Stability against breakup of a biexciton with hole masses 3 and 1 and electron masses 3 and 1 in a plane

Four point charges move in a continuous plane, with H = Σ pᵢ²/2mᵢ + Σᵢ<ⱼ qᵢqⱼ/rᵢⱼ and ħ = 1. Particles 1 to 4 have charges +1, −1, +1, −1 and masses 3, 3, 1, 1. E is the bottom of the spectrum, at zero total momentum. Labels such as 12 name groups of particles. Is there a bound state, and by how much?

All bounds are rounded outwards (lower ones down, upper ones up), with T and the required −V rounded up. Percentages come from the printed numbers and, except the first trial function's, are rounded down.

By the HVZ theorem the continuum starts at the lowest breakup into two fragments. A trial energy proves binding only against lower bounds on those. A fragment with no attraction counts as 0, and a pair with attraction −g/r and ν = 1/mᵢ + 1/mⱼ has −2g²/ν. Triples are bounded below by a verified local energy (Barta) or by their pairs. Upper bounds come from Gaussians or from their own breakups. Rounded outwards:
12: g = 1, ν = 2/3, energy −3
14, 23: g = 1, ν = 4/3, energy −1.5
34: g = 1, ν = 2, energy −1
123, 124: [−3.0092, −3.0004], at least 0.013% below its pair 12
134, 234: [−1.5285, −1.5201], at least 1.3% below its pair 14

The breakups, up to symmetry, are:
fragments | their charges | energy
12 + 34 | 0, 0 | −4
123 + 4 | +1, −1 | [−3.0092, −3.0004]
14 + 23 | 0, 0 | −3
134 + 2 | +1, −1 | [−1.5285, −1.5201]
13 + 24 | +2, −2 | 0
The lowest is 12 + 34.

A first trial function is exp(−Σ aᵢⱼrᵢⱼ²), with a₁₂ = 3.5, a₁₄ = a₂₃ = 0.0060, a₃₄ = 0.39 and the rest zero. Its kinetic energy is Σaν ≈ (3.5 × 2/3 + 2 × 0.0060 × 4/3 + 0.39 × 2) ≈ 3.13. Each ⟨1/r⟩ is √(2π/Ω), where Ω is the pair's resistance in a network of conductances aᵢⱼ: Ω₁₂ = 0.2855, Ω₁₃ = Ω₂₄ = 84.04, Ω₁₄ = Ω₂₃ = 84.04, Ω₃₄ = 2.545. The potential energy is −4.691 + 2 × 0.2734 − 2 × 0.2734 − 1.571 ≈ −6.26. The total, about −3.13, is 22% short of −4.0000.

Sums of such Gaussians, symmetrized and with every aᵢⱼ locally optimized as a random search adds terms, under a growing cap on their widths, give in ball arithmetic the upper bounds U. Margins are relative, and rounded down.
Gaussians | U | margin below −4.0000 | seconds
1 | −3.13 | −21.8% | 0.06
3 | −3.78 | −5.50% | 0.2
8 | −3.96 | −1.00% | 0.5
20 | −4.0296 | 0.740% | 1.1
60 | −4.0517 | 1.29% | 2.3
200 | −4.0537 | 1.34% | 8.9

U first passes −4.0000 with 20 Gaussians. The system is bound, by at least 0.0537. A separate splitting of H into triples gives E ≥ −4.526, so the binding energy is at most 0.526.

In the last trial state (⟨1/r⟩ is rounded so as to raise the energy, and ⟨r⟩ is uncertified):
pairs | qᵢqⱼ | ⟨1/r⟩ | ⟨r⟩ | ⟨r⟩ of the pair alone
12 | −1 | 5.6726 | 0.365 | 0.333
13, 24 | +1 | 1.0185 | 1.81 | –
14, 23 | −1 | 1.2542 | 1.78 | 0.667
34 | −1 | 1.9632 | 1.00 | 1.00
Its potential energy is thus V ≤ −8.1072, and its kinetic energy is found to be T ≤ 4.2355/m₁ + 4.2355/m₂ + 0.61504/m₃ + 0.61504/m₄. For other masses the same state, best dilated, gives E ≤ −V²/(4T). That proves binding if it's below each breakup whose fragments don't have opposite charges, since a 1/r tail binds any that do. For example:
change | T | E ≤ | those breakups ≥ | verdict
m₁ × 0.5 | 5.4656 | −3.006 | −3.000 (12 + 34) | bound
m₁ × 0.9 | 4.2107 | −3.902 | −3.843 (12 + 34) | bound
m₁ × 1.1 | 3.9254 | −4.185 | −4.143 (12 + 34) | bound
m₁ × 2 | 3.3479 | −4.908 | −5.000 (12 + 34) | undecided
m₃ × 0.5 | 4.6688 | −3.519 | −3.667 (12 + 34) | undecided
m₃ × 0.9 | 4.1221 | −3.986 | −3.948 (12 + 34) | bound
m₃ × 1.1 | 3.9979 | −4.110 | −4.048 (12 + 34) | bound
m₃ × 2 | 3.7463 | −4.386 | −4.334 (12 + 34) | bound
At the original masses it's enough that −V ≥ 8.0537 > √(4 × 4.0538 × 4.0000). The repulsions add up to at most 2.037 and can only raise thresholds, so they could all be 2.6% stronger.